Certifying the spin gap of an 11-site piece of the triangular lattice in the Hubbard model

The sites, with one orbital each, lie on a triangular grid:

   1
 2   3   4   5   6
       7       8   9
        10  11

The 15 nearest-neighbour bonds are 1–2–3–4–5–6, 8–9, 10–11, 1–3, 3–7, 4–7, 5–8, 6–8, 6–9, 7–10 and 8–11. The Hamiltonian is H = −t Σ hᵢⱼ + U Σ nᵢ↑nᵢ↓, where hᵢⱼ = Σσ (c†ᵢσ cⱼσ + h.c.) hops along a bond. Here t = −1 and U = 3, so energies are in units of |t|.

For six electrons in this finite lattice model, E(S) is the lowest energy with total spin S. Which spin lies lowest, and by how much?

Bounds are rounded outwards (lower ones down, upper ones up). Gaps and ratios come from the rounded numbers.

The one-electron levels are −2.121, −1.781, −1.352, −1.184, −1, −0.527, 0.120, 1.030, 1.388, 2.502 and 2.926, so six free electrons close a shell below a gap of 0.168. Site by site, the frontier orbitals are (0.11, 0.11, −0.27, −0.22, 0.21, −0.55, 0.36, 0.49, 0.05, 0.01, −0.37) at −1.352 and (0.14, 0.14, −0.32, 0.43, 0.15, −0.32, −0.34, −0.29, 0.51, 0.29, −0.01) at −1.184.

S | multiplets | free electrons | E(S) ≤ (Lanczos vector)
0 | 9,075 | −10.51 | −8.8415
1 | 13,068 | −10.34 | −8.8687
2 | 4,620 | −9.56 | −8.7448
3 | 462 | −7.97 | −7.9651

The trial states suggest Δ = E(0) − E(1) ≈ 0.0272, but a positive lower bound on Δ needs a lower bound on E(0) above −8.8687. We minimize ⟨H⟩ over moments for which ⟨A†B⟩ is a positive semidefinite matrix, and verify the dual solution in interval arithmetic. The sector enters as ⟨A†Z⟩ = 0 for Z = Σnᵢ − 6 and the total Sᶻ − S and S⁺, which annihilate a multiplet's top state. Moments are averaged over the symmetry (1↔2). Rung 0 draws A and B from 1, cᵢσ, nᵢ, nᵢ↑nᵢ↓, cᵢ↑cᵢ↓ and the spins Sᵢ, and each later rung adds a family, all together with adjoints, spin-rotated images and i ↔ j.

rung | added | moments | seconds | E(0) ≥ | E(1) ≥ | Δ ≥ | Δ ≤
0 | – | 341 and 625 | 0.4 | −10.5096 | −10.3407 | −1.6409 | 1.4992
1 | nᵢ↓cᵢ↑ on the 11 sites | 478 and 899 | 0.8 | −9.6951 | −9.5910 | −0.8264 | 0.7495
2 | Sᶻᵢcⱼ↑ + S⁻ᵢcⱼ↓ on the 15 bonds | 1213 and 2445 | 8.7 | −9.2279 | −9.1966 | −0.3592 | 0.3551

No rung proves Δ > 0: the last leaves 0.3864 between the bounds on E(0), which is 14 times the expected gap. The differences of each rung's two lower bounds, −0.1041 and −0.0313 from rung 1 on, are only estimates, and rungs 1 and 2 have the sign opposite to the trial states'.

Fixing Sᶻ = 0 alone could never prove this order, since the triplet has such a component too. At rung 1 the bound with no condition on the spin is −9.6951, against −9.6951 for S = 0.

Some uncertified moments at rung 2, beside the symmetry-averaged trial states', are:

moment | S = 0, optimum | S = 0, trial | S = 1, optimum | S = 1, trial
⟨Sᶻ₁⟩ | 0.000 | 0.000 | 0.255 | 0.257
⟨Sᶻ₃⟩ | 0.000 | 0.000 | 0.136 | 0.122
⟨Sᶻ₄⟩ | 0.000 | 0.000 | 0.043 | 0.002
⟨Sᶻ₅⟩ | 0.000 | 0.000 | 0.009 | −0.008
⟨Sᶻ₆⟩ | 0.000 | 0.000 | 0.101 | 0.167
⟨Sᶻ₇⟩ | 0.000 | 0.000 | 0.056 | 0.047
⟨Sᶻ₈⟩ | 0.000 | 0.000 | 0.066 | 0.157
⟨Sᶻ₉⟩ | 0.000 | 0.000 | 0.045 | 0.011
⟨h₁₂⟩ | −0.801 | −0.805 | −0.786 | −0.791
⟨h₁₃⟩ | −0.496 | −0.484 | −0.492 | −0.508
⟨h₃₄⟩ | −0.580 | −0.444 | −0.577 | −0.498
⟨h₃₇⟩ | −0.640 | −0.792 | −0.617 | −0.797
⟨h₄₅⟩ | −0.880 | −0.869 | −0.865 | −0.929
⟨h₄₇⟩ | −0.427 | −0.400 | −0.447 | −0.270
⟨h₅₆⟩ | −0.739 | −0.706 | −0.733 | −0.734
⟨h₅₈⟩ | −0.560 | −0.572 | −0.561 | −0.529
electrons per orbital at −1.781 | 1.613 | 1.659 | 1.549 | 1.705
electrons per orbital at −1.352 | 0.852 | 0.943 | 0.878 | 0.992
electrons per orbital at −1.184 | 0.532 | 0.341 | 0.587 | 0.243
electrons per orbital at −1.000 | 0.999 | 1.000 | 0.982 | 1.000

For other values of U the first rungs give these lower bounds on Δ.

U | E(1) ≤ | E(0) ≤ | difference | rung 1 | rung 2
−8 | −22.161 | −27.180 | −5.019 | −5.943 | −5.732
−2 | −12.453 | −13.274 | −0.821 | −1.372 | −1.187
1 | −9.600 | −9.627 | −0.027 | −0.355 | −0.178
2 | −9.149 | −9.122 | 0.027 | −0.621 | −0.264
4 | −8.674 | −8.649 | 0.025 | −0.973 | −0.434
8 | −8.303 | −8.285 | 0.018 | −1.248 | −0.571
16 | −8.093 | −8.080 | 0.013 | −1.397 | −0.641